Sharing out the kinetic energy in Li₄H₄¹⁵⁺ as a piece of the face-centred cubic lattice

Nuclei 1–8, of charges 3, 1, 3, 1, 1, 3, 1, 3, are fixed at (0,0,1), (0,1,0), (0,2,1), (1,0,0), (1,2,0), (2,0,1), (2,1,0) and (2,2,1), in units of 0.5/√2. An electron in ℝ³, at distances r₁, …, r₈ from them, has H = −½Δ − 3/r₁ − 1/r₂ − 3/r₃ − 1/r₄ − 1/r₅ − 3/r₆ − 1/r₇ − 3/r₈ in atomic units. How well do fragments of fewer than 8 nuclei bound its ground energy E from below?

Bounds are rounded outwards (lower ones down, upper ones up). Gaps, and the percentages of them closed, come from the printed bounds.

The point group C₄v makes the sites within {1,3,6,8} and {2,4,5,7} equivalent. The distances are
site | to 1 | to 2 | to 3 | to 4 | to 5 | to 6 | to 7 | to 8
1 | 0 | 0.5 | 0.707 | 0.5 | 0.866 | 0.707 | 0.866 | 1
2 | 0.5 | 0 | 0.5 | 0.5 | 0.5 | 0.866 | 0.707 | 0.866

If H is an average of Hamiltonians with charges on fewer sites, E is at least the average of their ground energies, since H's ground state is a trial state for each of these fragments. If each fragment's weight is shared among its images under C₄v, it's enough to match the total charges 12 on {1,3,6,8} and 4 on {2,4,5,7}. Single atoms do best with charge 16 each and the weights 3/4 and 1/4, which gives E ≥ −128. For more sites, a search with linear programs picks weights, and charges in steps of 1. Beyond pairs it skips some sets of sites, favouring the most spread out. Pairs are certified in spheroidal coordinates, larger fragments by Birman–Schwinger.

With nearest-neighbour pairs:
−½Δ − 12/r₁ − 4/r₂ (sites 0.5 apart) ≥ −80.04, weight 1
Its images average to H, so E ≥ −80.04.

With all pairs:
−½Δ − 8/r₁ − 8/r₅ (sites 0.866 apart) ≥ −41.62, weight 1/2
−½Δ − 8/r₁ − 8/r₈ (sites 1 apart) ≥ −40.17, weight 1/2
The charges add up: (1/2)(8) + (1/2)(16) = 12 on {1,3,6,8}; (1/2)(8) = 4 on {2,4,5,7}. So E ≥ −(1/2)(41.62) − (1/2)(40.17) ≥ −40.90.

With triples:
−½Δ − 5/r₁ − 6/r₃ − 6/r₆ (sites 0.707, 0.707, 1 apart) ≥ −32.88, weight 4/17
−½Δ − 5/r₁ − 5/r₃ − 5/r₇ (sites 0.707, 0.866, 0.866 apart) ≥ −27.51, weight 10/17
−½Δ − 6/r₁ − 6/r₃ − 6/r₇ ≥ −35.44, weight 3/17
The charges add up: (4/17)(17) + (10/17)(10) + (3/17)(12) = 12 on {1,3,6,8}; (10/17)(5) + (3/17)(6) = 4 on {2,4,5,7}. So E ≥ −(4/17)(32.88) − (10/17)(27.51) − (3/17)(35.44) ≥ −30.18.

With quadruples:
−½Δ − 3/r₁ − 4/r₂ − 4/r₆ − 4/r₈ (sites 0.5, 0.707, 1, 0.866, 0.866, 0.707 apart) ≥ −25.57, weight 1/2
−½Δ − 4/r₁ − 4/r₂ − 4/r₆ − 5/r₈ ≥ −29.81, weight 1/2
The charges add up: (1/2)(11) + (1/2)(13) = 12 on {1,3,6,8}; (1/2)(4) + (1/2)(4) = 4 on {2,4,5,7}. So E ≥ −(1/2)(25.57) − (1/2)(29.81) ≥ −27.69.

All 8 nuclei together, with 14 Sturmian shells each, give −25.952 ≤ E ≤ −25.934 in 2.2 s. Gaps are measured from −25.934.
fragments | site sets tried | lower | gap/(−E) | previous gap closed | added time
atoms | 2 | −128 | 394% | – | –
nearest-neighbour pairs | 2 | −80.04 | 209% | 47% | 0.4 s
all pairs | 6 | −40.90 | 58% | 72% | 0.2 s
triples | 6 | −30.18 | 16% | 72% | 25 s
quadruples | 5 | −27.69 | 6.8% | 59% | 15 s

By weight, the chosen pairs are 0.933 apart, against 0.685 over all 28 pairs. Searching again without one pair and its equivalents takes −40.90 to −42.96 for {1,8} and −41.21 for {1,5}. The pair bound lets each fragment choose its own state, with these uncertified moments:
state | ⟨−½Δ⟩ | ⟨1/r⟩ at 1,3,6,8 | ⟨1/r⟩ at 2,4,5,7
{1,5}, charges 8, 8 | 30.4 | 4.50 | 4.50
{1,8}, charges 8, 8 | 31.1 | 4.46 | –
all 8 | 5.6 | 1.96 | 1.99
On average they pay 30.8 of kinetic energy for 71.7 of attraction, where the real state pays 5.6 for 31.5.